Density-matrix conditions for a 12-site piece of the square lattice in the attractive Hubbard model

The sites, with one orbital each, lie on a square grid:

 1   2       3   4
 5   6   7   8   9
10  11      12

The 14 nearest-neighbour bonds are 1–2, 3–4, 5–6–7–8–9, 10–11, 1–5, 2–6, 3–8, 4–9, 5–10, 6–11 and 8–12. The Hamiltonian is H = −Σ tᵢⱼhᵢⱼ + U Σ nᵢ↑nᵢ↓, where hᵢⱼ = Σσ (c†ᵢσ cⱼσ + h.c.) hops along a bond. The hopping tᵢⱼ is 0.5 on 8–12, and 1 on the other bonds, with U = −2.

We bound E₀, the lowest energy of this finite lattice model with 12 electrons and any spin, by minimizing ⟨H⟩ under conditions that every two-electron density matrix obeys. The dual solutions are verified in interval arithmetic.

Bounds are rounded outwards (lower ones down, upper ones up, after a tiny safety margin that can shift even round values). Gaps, gains and their percentages come from the printed numbers.

The one-electron levels are ±2.572, ±2.140, ±1, ±0.955, ±0.380 and 0 (twice), so 12 free electrons leave an open shell, with two in the two orbitals at 0. The best determinant found gives E₀ ≤ −20.800 and a Lanczos vector of spin 0 over 853,776 determinants gives E₀ ≤ −21.495, a correlation energy of 0.695.

Averaged over spin rotations and the four permutations of the sites that preserve H, the one- and two-electron density matrices have 2415 distinct entries, which fix ⟨H⟩ and are tied by ⟨Σnᵢ⟩ = 12 and ⟨c†c(Σnᵢ − 12)⟩ = 0. Condition D asks for ⟨A†A⟩ ≥ 0 for every combination A of products cc, which gives blocks of 78 singlet and 66 triplet pairs. Alone, it lets all 66 electron pairs take the ground state of two electrons with the one-body terms divided by 11. That energy is at least −2.0464 for a singlet and −0.4284 for a triplet, so E₀ ≥ 66×(−2.0464) = −135.0624. This puts 6.62 electrons in one orbital.

Q does the same for c†c†, and G for c†c less a constant, with 144 charge and 144 spin operators. T1 and T2 ask for ⟨A†A + AA†⟩ ≥ 0 with A made of ccc or of c†cc, in which three-electron terms cancel. Here their terms lie on at most two sites or on one of the 23 connected triples. Symmetry splits the blocks further.

conditions | largest block | seconds | E₀ ≥ | gap/correlation energy
DQ | 49 | 3.4 | −132.001 | 15900%
DG | 86 | 9.1 | −21.827 | 48%
DQG | 86 | 8.6 | −21.757 | 38%
DQG + T1 | 103 | 10 | −21.707 | 31%
DQG + T2 terms within a bond | 86 | 12 | −21.757 | 38%
DQG + T2 terms on any two sites | 240 | 16 | −21.670 | 25%
DQG + T1 + T2 | 318 | 23 | −21.594 | 14%

The optima found violate the missing conditions by these lowest eigenvalues, for A with a unit vector of coefficients over distinct products of spin orbitals.

optimum | Q (singlet, triplet) | G (charge, spin) | T1 (spin ½, 3/2) | T2 (spin ½, 3/2)
D | −3.4, −3.4 | −18, −33 | −3.9, −3.7 | −33, −33
DQ | imposed | −0.15, −5.0 | −0.50, −0.50 | −5.0, −5.0
DG | −0.081, −0.019 | imposed | −0.051, −0.027 | −0.060, −0.013
DQG | imposed | imposed | −0.021, −0.016 | −0.027, −0.017
DQG + T1 | imposed | imposed | imposed | −0.020, −0.0072

A most violated T2 operator at the DQG optimum has 0.1%, 70.6% and 29.3% of its weight on one, two and three sites. Of the 0.163 that T1 and T2 gain together, T1 alone brings 31% and T2 within bonds 0%. Taking one block out of DQG lowers its unrounded bound by 110.243 for G's spin block, 0.097 for G's charge block, 0.043 for D's singlets, 0.043 for Q's singlets, 0.002 for D's triplets and 0.002 for Q's triplets. Some of the uncertified optimal moments compare with the symmetry-averaged trial state's as follows.

moment | DQ | DQG | all five | trial state
⟨n₃⟩ | 1.000 | 1.000 | 1.001 | 1.000
⟨n₁↑n₁↓⟩ | 5.500 | 0.345 | 0.335 | 0.330
⟨n₂↑n₂↓⟩ | 5.500 | 0.356 | 0.344 | 0.336
⟨n₃↑n₃↓⟩ | 5.500 | 0.388 | 0.379 | 0.375
⟨n₄↑n₄↓⟩ | 5.500 | 0.353 | 0.349 | 0.339
⟨n₅↑n₅↓⟩ | 5.500 | 0.350 | 0.339 | 0.333
⟨h₁₂⟩ | 0.000 | 1.096 | 1.081 | 1.073
⟨h₁₅⟩ | 0.000 | 1.175 | 1.197 | 1.224
⟨h₂₆⟩ | 0.000 | 1.010 | 1.043 | 1.080
⟨h₃₄⟩ | 0.000 | 1.083 | 1.083 | 1.104
⟨h₃₈⟩ | 0.000 | 0.732 | 0.734 | 0.719
⟨S₁·S₂⟩ | 0.000 | −0.082 | −0.085 | −0.087
⟨S₁·S₅⟩ | 0.000 | −0.090 | −0.099 | −0.106
⟨S₂·S₆⟩ | 0.000 | −0.066 | −0.077 | −0.085
⟨S₃·S₄⟩ | 0.000 | −0.085 | −0.089 | −0.094
natural occupation 5 | 1.000 | 1.742 | 1.735 | 1.766
natural occupation 6 | 1.000 | 1.000 | 1.002 | 1.000
natural occupation 7 | 1.000 | 1.000 | 1.000 | 1.000
natural occupation 8 | 1.000 | 0.258 | 0.263 | 0.234

As U varies, the first three rungs give these lower bounds.

U | best determinant | trial spin | E₀ ≤ | DQ | DG | DQG | last gap/correlation energy
−4 | −29.675 | 0 | −30.668 | −264.001 | −31.353 | −31.226 | 56%
1 | −11.365 | 1 | −11.553 | −12.286 | −11.660 | −11.642 | 47%
2 | −8.907 | 1 | −9.495 | −11.214 | −9.808 | −9.765 | 46%
4 | −5.766 | 1 | −6.668 | −9.802 | −7.308 | −7.231 | 62%
8 | −3.189 | 1 | −3.985 | −8.106 | −4.726 | −4.664 | 85%
16 | −1.640 | 1 | −2.139 | −6.252 | −2.719 | −2.691 | 111%